Extended Bose–Hubbard model on the fluorite lattice at filling 1/3

Each site of the infinite fluorite lattice (fcc A sites, bonded to B sites in all the tetrahedral holes) holds any number of bosons, n = b†b. An A site (1/3 of all) has 8 neighbours, and a B site has 4 neighbours.
H = −Σ_⟨ij⟩ K_ij + (2/3) Σ_⟨ij⟩ n_i n_j + Σ u_i, with K_ij = b_i†b_j + h.c. and u = 3n(n − 1).
Bound e, the lowest energy per site at mean density ⟨n⟩ = 1/3.

Bounds and percentage ranges are rounded outwards (lower ends down, upper ends up). Gaps and other percentages come from the printed numbers.

Anderson's bound writes H as a sum of overlapping cluster Hamiltonians h, each at least its lowest level. A chemical potential handles the density: replacing u by v = u + 5.66n shifts e by 283/150. Each h conserves N = Σ n, so small N can be diagonalized (levels at or near the minimum are rounded down, to certified floors). For the tail of large N, h is bounded by a sum of one-site floors, since ±K_ij ≤ n_i + n_j, and n_i n_j ≥ 0.
A bond, from A to B, has h = −K₁₂ + (2/3)n₁n₂ + (1/8)v₁ + ¼v₂. On |0, 2⟩, |1, 1⟩, |2, 0⟩ it is [4.33, −√2, 0; −√2, 2.7891667, −√2; 0, −√2, 2.165]. For N = 0…2 the lowest levels are 0, 0.0005, 0.781. For whole n the floor is 0.375n² − 0.6675n ≥ 0.3n − 0.5925 on A and 0.75n² − 0.335n ≥ 0.3n on B, so h ≥ 0.3N − 0.5925, which is at least 0.0075 from N = 2 on. So e ≥ −283/150 + 8/3 × 0 ≥ −1.887.

For the star of bonds around an A site, let h be u + 3.22n at the centre, plus the mean of 2u + 6.44n − 8K + (16/3)n n_centre over its 8 neighbours. For N = 0…6 the lowest levels are 0, −1.063, −1.459, −1.4595, −1.165, −0.627, 0.13, and none is below 1.093 from there to N = 12. For whole n the floor is 3n² − 7.78n ≥ 1.32n − 6.2 on the centre and 0.75n² − 0.945n ≥ 1.32n − 1.53 on each of 8 tips, so h ≥ 1.32N − 18.44, which is at least −1.28 from N = 13 on. The stars add up to H with u replaced by u + 3.22n, so e ≥ −161/150 + 1/3 × (−1.4595) ≥ −1.560.

Trial states bound e from above. The best Gutzwiller product of one-site states that was found has probabilities P(0), P(1), … ≈ 0.598, 0.354, 0.046, 0.002, <0.001, … with |⟨b⟩| = 0.66 on A, and 0.742, 0.243, 0.015, <0.001, … with |⟨b⟩| = 0.51 on B. From its unrounded amplitudes, on-site energy 0.17, neighbours' interaction 0.22 and hopping −1.803 give e ≤ −1.413. Products of clusters of 2 and 1 sites, holding 1/8 of the bonds, give −1.418. Those of 4 sites, holding 5/16 of the bonds, give −1.425.

In the table, a cluster's bonds first have equal weights within a class, each with its share of its ends. Then each u, n, K_ij and n_i n_j gets its own weight. The chemical potential is optimized for every entry. Sectors up to the listed N (lower for a row's smaller clusters) are certified one by one, on symmetric states, which hold the lowest level by Perron–Frobenius. A double star is a bond and every bond that touches it. 'With all neighbours' adds every adjacent site, and all bonds among them. An asterisk means that the tail's floor is reached, so a higher N could do better. Gaps from the reweighted bounds to −1.425 are relative to T = 1.80, the size of the hopping energy in the cluster product.
clusters | sites | N ≤ | states in the largest sector | e ≥ (equal) | e ≥ (reweighted) | gap | seconds
bonds | 2 | 24 | 25 | −1.886 | −1.886 | 26% | 0.1
4-rings | 4 | 6 | 30 | −1.669 | −1.669 | 14% | 0.1
two 4-rings on one bond | 6 | 14 | 5916 | −1.624 | −1.613 | 10% | 4
stars | 9, 5 | 20 | 2099 | −1.582 | −1.560 | 7.5% | 3
double stars | 12 | 19 | 83537 | −1.551* | −1.534* | 6.1% | 87
bonds with all neighbours | 12 | 15 | 224382 | −1.645* | −1.617* | 11% | 180

For the double stars, leaving the weights of n, of u or of the bonds unoptimized gives −1.539, −1.535 or −1.550. With all weights free, also making equivalent sites agree on every P(n) up to n = 4 gives −1.533. Thus −1.533 ≤ e ≤ −1.425, and the Gutzwiller bound is too high by 0.66% to 6.7% of T.

With the hopping scaled by s, using reweighted stars:
s | e ≥ | Gutzwiller e ≤ | its largest |⟨b⟩|
1/4 | −0.226 | −0.147 | 0.54
1/2 | −0.653 | −0.535 | 0.61
3/4 | −1.102 | −0.967 | 0.64
5/4 | −2.023 | −1.867 | 0.67
3/2 | −2.488 | −2.325 | 0.67
2 | −3.422 | −3.250 | 0.68
As e is concave in s, the true hopping energy at s = 1 is at least (−3.422 + 1.425)/1 = −1.997 and at most (−1.425 + 0.226)/0.75 < −1.598.